A one-dimensional mixture of four Bose gases and one Fermi gas with contact repulsion

Spinless particles fill an infinite line, with ħ = 1, total density 1 and pair potentials λc δ(x − x′). We bound the ground-state energy per particle, E, at λ = 0.05, 0.2, 0.5 and 5.

Species | Density | Mass | c with A | c with B | c with C | c with D | c with E
A (boson) | 0.1 | 1 | 4 | 3 | 1 | 0 | 0
B (boson) | 0.1 | 1 | 3 | 4 | 2 | 0 | 3
C (boson) | 0.5 | 1.25 | 1 | 2 | 2 | 2 | 4
D (boson) | 0.1 | 2 | 0 | 0 | 2 | 5 | 1
E (fermion) | 0.2 | 1 | 0 | 3 | 4 | 1 | –

Bounds on E and e(γ) are rounded outwards (lower ones down, upper ones up). Gaps come from the printed numbers.

A Lieb–Liniger gas of density n, inverse mass μ and coupling g has the energy density μn³e(γ)/2, with γ = g/(μn). Here e rises from γ at weak coupling to π²/3, and is enclosed from its integral equation, at the unrounded γ. The lowest state of any symmetry is bosonic, so this is a lower bound for any set of species that share μ and g. Split H into such pieces, where the μ's of those that hold a species add to at most its 1/mass, and the g's of those that hold a pair to at most its λc. The pieces' energies add to a lower bound. Like fermions never meet, so their coupling counts as ∞.

λ | Piece | n | μ | g | γ | e(γ) ≥ | Energy
0.05 | ABC | 0.7 | 0.35 | 0.021 | 0.0857 | 0.07553 | 0.00453
0.05 | BCE | 0.8 | 0.14 | 0.049 | 0.438 | 0.3269 | 0.01172
0.05 | CDE | 0.8 | 0.082 | 0.0295 | 0.450 | 0.3346 | 0.00702
0.05 | AB | 0.2 | 0.51 | 0.129 | 1.26 | 0.7623 | 0.00156
0.05 | DE | 0.3 | 0.013 | 0.0205 | 5.26 | 1.810 | 0.00032
0.05 | A | 0.1 | 0.14 | 0.05 | 3.57 | 1.491 | 0.00010
0.05 | C | 0.5 | 0.228 | 0.0005 | 0.00439 | 0.004244 | 0.00006
0.05 | D | 0.1 | 0.405 | 0.2 | 4.94 | 1.758 | 0.00036
0.05 | E | 0.2 | 0.765 | ∞ | ∞ | 3.289 | 0.01006
So E ≥ 0.0357. Unused coupling: AC 0.029, BB 0.001, BC 0.03, BE 0.101, CD 0.0705, CE 0.1215.
0.2 | BCE | 0.8 | 0.46 | 0.23 | 0.625 | 0.4402 | 0.0518
0.2 | CDE | 0.8 | 0.336 | 0.17 | 0.632 | 0.4445 | 0.0382
0.2 | AB | 0.2 | 0.35 | 0.2 | 2.86 | 1.313 | 0.0018
0.2 | BE | 0.3 | 0.185 | 0.37 | 6.67 | 2.003 | 0.0050
0.2 | DE | 0.3 | 0.015 | 0.03 | 6.67 | 2.003 | 0.0004
0.2 | A | 0.1 | 0.65 | 0.6 | 9.23 | 2.253 | 0.0007
0.2 | D | 0.1 | 0.149 | 0.8 | 53.7 | 3.058 | 0.0002
0.2 | E | 0.2 | 0.004 | ∞ | ∞ | 3.289 | 0.0001
So E ≥ 0.098. Unused coupling: AB 0.4, AC 0.2, BC 0.17, CD 0.23, CE 0.4.
0.5 | BCE | 0.8 | 0.39 | 0.5 | 1.60 | 0.90336 | 0.09019
0.5 | CDE | 0.8 | 0.406 | 0.5 | 1.54 | 0.87822 | 0.09128
0.5 | AB | 0.2 | 0.41 | 0.65 | 7.93 | 2.1392 | 0.00351
0.5 | BE | 0.3 | 0.2 | 0.85 | 14.2 | 2.5383 | 0.00685
0.5 | A | 0.1 | 0.59 | 1.35 | 22.9 | 2.7859 | 0.00082
0.5 | D | 0.1 | 0.094 | 2 | 213 | 3.2288 | 0.00015
0.5 | E | 0.2 | 0.004 | ∞ | ∞ | 3.2898 | 0.00005
So E ≥ 0.192. Unused coupling: AB 0.85, AC 0.5, BC 0.5, BE 0.15, CD 0.5, CE 1.
5 | BCE | 0.8 | 0.39 | 5 | 16.0 | 2.609 | 0.2605
5 | CDE | 0.8 | 0.406 | 5 | 15.4 | 2.586 | 0.2688
5 | AB | 0.2 | 0.41 | 7 | 85.4 | 3.141 | 0.0052
5 | BE | 0.3 | 0.2 | 7.97 | 133 | 3.193 | 0.0086
5 | A | 0.1 | 0.59 | 13 | 220 | 3.230 | 0.0010
5 | D | 0.1 | 0.094 | 20 | 2130 | 3.283 | 0.0002
5 | E | 0.2 | 0.004 | ∞ | ∞ | 3.289 | 0.0001
So E ≥ 0.544. Unused coupling: AB 8, AC 5, BB 0.03, BC 5, BE 2.03, CD 5, CE 10.

From above, a group of species shares one Lieb–Liniger wavefunction, with μ averaged over its particles and g over its pairs. Groups that overlap are independent, and add the mean field λc n n′ for each two of their species. Separate domains divide the line; n is then the density inside one, and its energy is weighted by its share.

λ | Group | Domain (share) | n | μ | g | γ | e(γ) ≤ | Energy
0.05 | AB | 1 (1) | 0.2 | 1 | 0.175 | 0.875 | 0.5765 | 0.00231
0.05 | CD | 1 (1) | 0.6 | 0.75 | 5/48 | 0.231 | 0.1877 | 0.01520
0.05 | E | 1 (1) | 0.2 | 1 | ∞ | ∞ | 3.290 | 0.01316
Mean field adds 0.03150, so E ≤ 0.0622.
0.2 | AB | 1 (0.57) | 20/57 | 1 | 0.7 | 2.00 | 1.049 | 0.0129
0.2 | D | 1 (0.57) | 10/57 | 0.5 | 1 | 11.4 | 2.401 | 0.0018
0.2 | E | 1 (0.57) | 20/57 | 1 | ∞ | ∞ | 3.290 | 0.0405
0.2 | C | 2 (0.43) | 50/43 | 0.8 | 0.4 | 0.430 | 0.3223 | 0.0872
Mean field adds 0.0281, so E ≤ 0.171.
0.5 | A | 1 (0.43) | 10/43 | 1 | 2 | 8.60 | 2.202 | 0.0060
0.5 | D | 1 (0.43) | 10/43 | 0.5 | 2.5 | 21.5 | 2.759 | 0.0037
0.5 | E | 1 (0.43) | 20/43 | 1 | ∞ | ∞ | 3.290 | 0.0712
0.5 | BC | 2 (0.57) | 20/19 | 5/6 | 37/36 | 1.17 | 0.7205 | 0.1996
Mean field adds 0.0233, so E ≤ 0.304.
5 | A | 1 (0.29) | 10/29 | 1 | 20 | 58.0 | 3.075 | 0.0183
5 | E | 1 (0.29) | 20/29 | 1 | ∞ | ∞ | 3.290 | 0.1565
5 | B | 2 (0.15) | 2/3 | 1 | 20 | 30.0 | 2.894 | 0.0643
5 | D | 2 (0.15) | 2/3 | 0.5 | 25 | 75.0 | 3.122 | 0.0347
5 | C | 3 (0.56) | 25/28 | 0.8 | 10 | 14.0 | 2.532 | 0.4037
So E ≤ 0.678.

Method | λ = 0.05 | λ = 0.2 | λ = 0.5 | λ = 5
E ≥, pieces of one species (0.05 s per λ) | 0.0247 | 0.047 | 0.077 | 0.158
E ≥, pieces of up to two species (0.1 s) | 0.0308 | 0.078 | 0.149 | 0.387
E ≥, pieces of up to three species (0.2 s) | 0.0357 | 0.098 | 0.192 | 0.544
E ≥, pieces of up to four species (0.2 s) | 0.0357 | 0.098 | 0.192 | 0.544
E ≥, pieces of up to five species (0.2 s) | 0.0357 | 0.098 | 0.192 | 0.544
E ≤, all independent | 0.0628 | 0.200 | 0.458 | 3.959
E ≤, one group | 1.3982 | 1.399 | 1.399 | 1.399
E ≤, all apart | 0.1279 | 0.292 | 0.490 | 1.140
E ≤, best grouping | 0.0622 | 0.171 | 0.304 | 0.678
best gap/upper bound | 43% | 43% | 37% | 20%